6 to 70 fermions held together by springs and a Gaussian core

N identical fermions move in the three-dimensional continuum at zero total momentum, with H = Σpᵢ²/2m + Σv(rᵢⱼ) over all pairs and v(r) = r² + 8 exp(−(r/0.5)²). Units are ħ = m = 1. They have two spin states. Bound the bottom E of the spectrum when these hold 3 + 3, 10 + 10 or 35 + 35 particles.

Bounds are rounded outwards (lower ones down, upper ones up), with each boson energy in the summary rounded up. Gaps come from the printed numbers.

Pairs. At zero total momentum H is the sum over pairs of ap² + v with a = 2/N (Hall–Post), so an even pair is above that operator's lowest even level, and an odd pair above its lowest odd one. Even pairs outnumber odd ones by at most Σ(column − row) over the Young diagram whose columns are the spin populations.
Stars. H is also half the sum, over each choice of a central particle, of the others moving independently around it in ap² + v with a = 1/(N − 1) (Lévy-Leblond). They must fill its levels by Pauli's rule. Let Fₙ be the sum of the lowest n states; labels such as 1p count the levels within a partial wave. A spin state with n particles then contributes [(N − n)Fₙ + nFₙ₋₁]/2.
Upper bounds come from determinants of oscillator orbitals, the lowest being exp(−r²/2s), filled in the order x, y, z, xx, xy, xz, yy, …. With Q quanta, their internal kinetic energy is (Q + (3/2)(N − 1))/2s, and their potential energy is a sum of Talmi integrals Iₖ, the means of v in the densities r²ᵏ exp(−r²/2s). As v is convex in r², any tangent α + λr² lies below it, and that solvable problem bounds E from the same side (envelope theory).

N = 3 + 3. At a = 1/3 the even and odd levels are at least 2.504 and 3.176. The diagram gives −3, so at least 9 of the 15 pairs are odd, and E ≥ 6 × 2.504 + 9 × 3.176 ≥ 43.60. At a = 1/5 the lowest states are at or above 2.202 (1s) and 2.627 (1p ×3), so E ≥ 3 F₃ + 3 F₂ = 3 × 7.456 + 3 × 4.829 ≥ 36.85. The determinant has Q = 4 and ⟨H⟩ = 5.75/s + 5I₀ + 8I₁ + 2I₂. At s = 0.369, I₀, I₁, … ≈ 2.12527, 2.10266, 2.64820, so ⟨H⟩ ≈ 15.583 + 32.744 and E ≤ 48.33. The tangent at r = 1.19 has α ≈ 0.1849 and λ ≈ 0.8890, so E ≥ 15α + 11.5√(12λ) ≥ 40.33.

N = 10 + 10. At a = 1/10 the even and odd levels are at least 1.897 and 2.117. The diagram gives −80, so at least 135 of the 190 pairs are odd, and E ≥ 55 × 1.897 + 135 × 2.117 ≥ 390.1. At a = 1/19 the lowest states are at or above 1.691 (1s), 1.808 (1p ×3), 2.026 (1d ×5) and 2.323 (1f ×7), so E ≥ 10 F₁₀ + 10 F₉ = 10 × 19.568 + 10 × 17.245 ≥ 368.1. The determinant has Q = 30 and ⟨H⟩ = 29.25/s + (1945/64)I₀ + (1725/16)I₁ − (705/32)I₂ + (945/16)I₃ + (945/64)I₄. At s = 0.236, I₀, I₁, … ≈ 2.3380, 1.7444, 1.8474, 2.1917, 2.6194, so ⟨H⟩ ≈ 123.94 + 386.55 and E ≤ 510.5. The tangent at r = 1.08 has α ≈ 0.4267 and λ ≈ 0.6988, so E ≥ 190α + 58.5√(40λ) ≥ 390.3.

N = 35 + 35. At a = 1/35 the even and odd levels are at least 1.545 and 1.609. The diagram gives −1155, so at least 1785 of the 2415 pairs are odd, and E ≥ 630 × 1.545 + 1785 × 1.609 ≥ 3845. At a = 1/69 the lowest states are at or above 1.424 (1s), 1.457 (1p ×3), 1.521 (1d ×5), 1.615 (1f ×7), 1.735 (1g ×9) and 1.878 (1h ×11), so E ≥ 35 F₃₅ + 35 F₃₄ = 35 × 59.100 + 35 × 57.222 ≥ 4071. The determinant has Q = 210 and ⟨H⟩ = 156.75/s + ⟨V⟩. At s = 0.147, ⟨H⟩ ≈ 1066 + 4887 and E ≤ 5953. The tangent at r = 1.03 has α ≈ 0.6022 and λ ≈ 0.5406, so E ≥ 2415α + 313.5√(140λ) ≥ 4181.

Summary. The first bound puts every pair in the even level. The gap is between the best lower bound and the upper one, relative to the trial state's kinetic energy.
N | no Pauli rule | parity | stars | envelope | upper bound | gap
3 + 3 | 37.56 | 43.60 | 36.85 | 40.33 | 48.33 | 30% (parity)
10 + 10 | 360.4 | 390.1 | 368.1 | 390.3 | 510.5 | 97% (envelope)
35 + 35 | 3731 | 3845 | 4071 | 4181 | 5953 | 166% (envelope)
Subtracting the energy of a Gaussian state of as many bosons proves that antisymmetry costs at least 43.60 − 40.69 = 2.91 for N = 6; for the rest it proves nothing.